Vibrational levels v = 0 to 5 of ¹²³Sb¹⁹F

The ³Σ⁻ state of ¹²³Sb¹⁹F, not rotating and with electron spin ignored, is modelled in cm⁻¹ on the whole line by

H = −2.961 d²/dx² + V, V = 29770y² + 2700y⁴ − 600y⁵, y = 1 − e⁻ˣ < 1.

Here x = 1.7(r − 1.937) for a bond length r in Å, and the reduced mass 16.455 u gives the kinetic coefficient K = 2.961. V was fitted to B3LYP/def2-TZVPP energies from 1.73 to 2.27 Å (rms error 3 cm⁻¹ about its unrounded minimum) and made to keep a single well outside that range; the rounded numbers define H.

Enclose the eigenvalues E₀ < … < E₅. Could a single Morse curve have these 6 levels? All claims are about this model, not about experiment.

Bounds, including derived ones and any figure marked "at least", are rounded outwards (lower ones down, upper ones up). Unless stated otherwise, widths and differences come from the printed numbers.

A lower bound on E₅ from a trial function needs one on E₆ first. The Morse curve M = 30000y² − 6 lies under V, since V − M ≈ 6 − 230y² + 2700y⁴ − 600y⁵ is never negative for y ≤ 1 (Sturm's theorem). Its levels, 596.0872(v + ½) − 2.961(v + ½)² − 6, are lower bounds by the min–max principle: E₀ ≥ 291.3, E₁ ≥ 881.4, E₂ ≥ 1465.7, E₃ ≥ 2044.0, E₄ ≥ 2616.4, E₅ ≥ 3182.9 and E₆ ≥ 3743.4.

As trial functions take φ_v = exp(−(100.22 − v)x − 100.73e⁻ˣ) L_v^(200.44 − 2v)(201.46e⁻ˣ), with L a Laguerre polynomial. They are the eigenfunctions of a Morse curve close to 30044(y − 9.93×10⁻⁵)², and their mean energies ε and variances σ² are rational. Kato's inequalities, ε − σ²/(β − ε) ≤ E_v ≤ ε + σ²/(ε − α) for E_(v−1) ≤ α < ε < β ≤ E_(v+1), pass each level's best bound so far to its neighbour. Going down, the first step is 3188.07216 − 18.614/(3743.4 − 3188.07216) for E₅. Going up from E₀ ≤ 296.3612, the first step is 885.03243 + 3.587/588.67123 for E₁.

v | ε | σ² | lower | upper
0 | 296.36119 | 2.063 | 296.3576 | 296.3612
1 | 885.03243 | 3.587 | 885.0262 | 885.0386
2 | 1468.55523 | 5.792 | 1468.5452 | 1468.5652
3 | 2046.91339 | 7.3494 | 2046.9005 | 2046.9261
4 | 2620.09093 | 10.089 | 2620.0731 | 2620.1086
5 | 3188.07216 | 18.614 | 3188.0386 | 3188.1050

Lehmann's method uses all functions at once: if (H − λ)(H − 3743.4) is negative on a j-dimensional space, at least j levels lie between λ and 3743.4, and as at most 6 lie below that, E_(6−j) > λ. Take exp(−(95.22 + k)x − 100.73e⁻ˣ) for k = 0, …, N − 1, which span φ₀ to φ₅ at N = 6. With Ritz values from above, the widths, in parts per million of the fundamental (588.7 cm⁻¹), are as follows. The first row is the table above, and the others are taken before rounding. Only the first row's time includes optimizing the exponents.

functions | E₀ | E₁ | E₂ | E₃ | E₄ | E₅ | time
one each | 6.1 | 21 | 34 | 43 | 60 | 110 | 500 ms
N = 6 | 0.0041 | 0.13 | 1.0 | 3.9 | 11 | 53 | 9 ms
N = 10 | <0.001 | <0.001 | <0.001 | <0.001 | 0.0019 | 1.0 | 10 ms
N = 14 | <0.001 | <0.001 | <0.001 | <0.001 | <0.001 | <0.001 | 10 ms

Combining the same 6 functions divides the width by 1500 for E₀, and by 2.1 for E₅. For v = 3, ε is provably below E_v (by 0.00034), so the mean alone would have been a false upper bound. The best of these enclosures for ¹²³Sb¹⁹F, rounded outwards, are:

v | E_v | E_v − 2E_(v−1) + E_(v−2)
0 | [296.35945, 296.35946] | –
1 | [885.02975, 885.02976] | –
2 | [1468.55419, 1468.55420] | [−5.14588, −5.14584]
3 | [2046.91373, 2046.91374] | [−5.16492, −5.16488]
4 | [2620.08979, 2620.08980] | [−5.18350, −5.18346]
5 | [3188.06429, 3188.06430] | [−5.20158, −5.20154]

A Morse spectrum has equal second differences, so these levels are not one. Extrapolating it from the lowest three gives 10E₂ − 15E₁ + 6E₀ for v = 5. That lies in [3188.25220, 3188.25251], and is too high by at least 0.18 cm⁻¹.

Gaps and ratios use the printed bounds unless stated. Intermediate decimals and uncertified values are each rounded from full precision.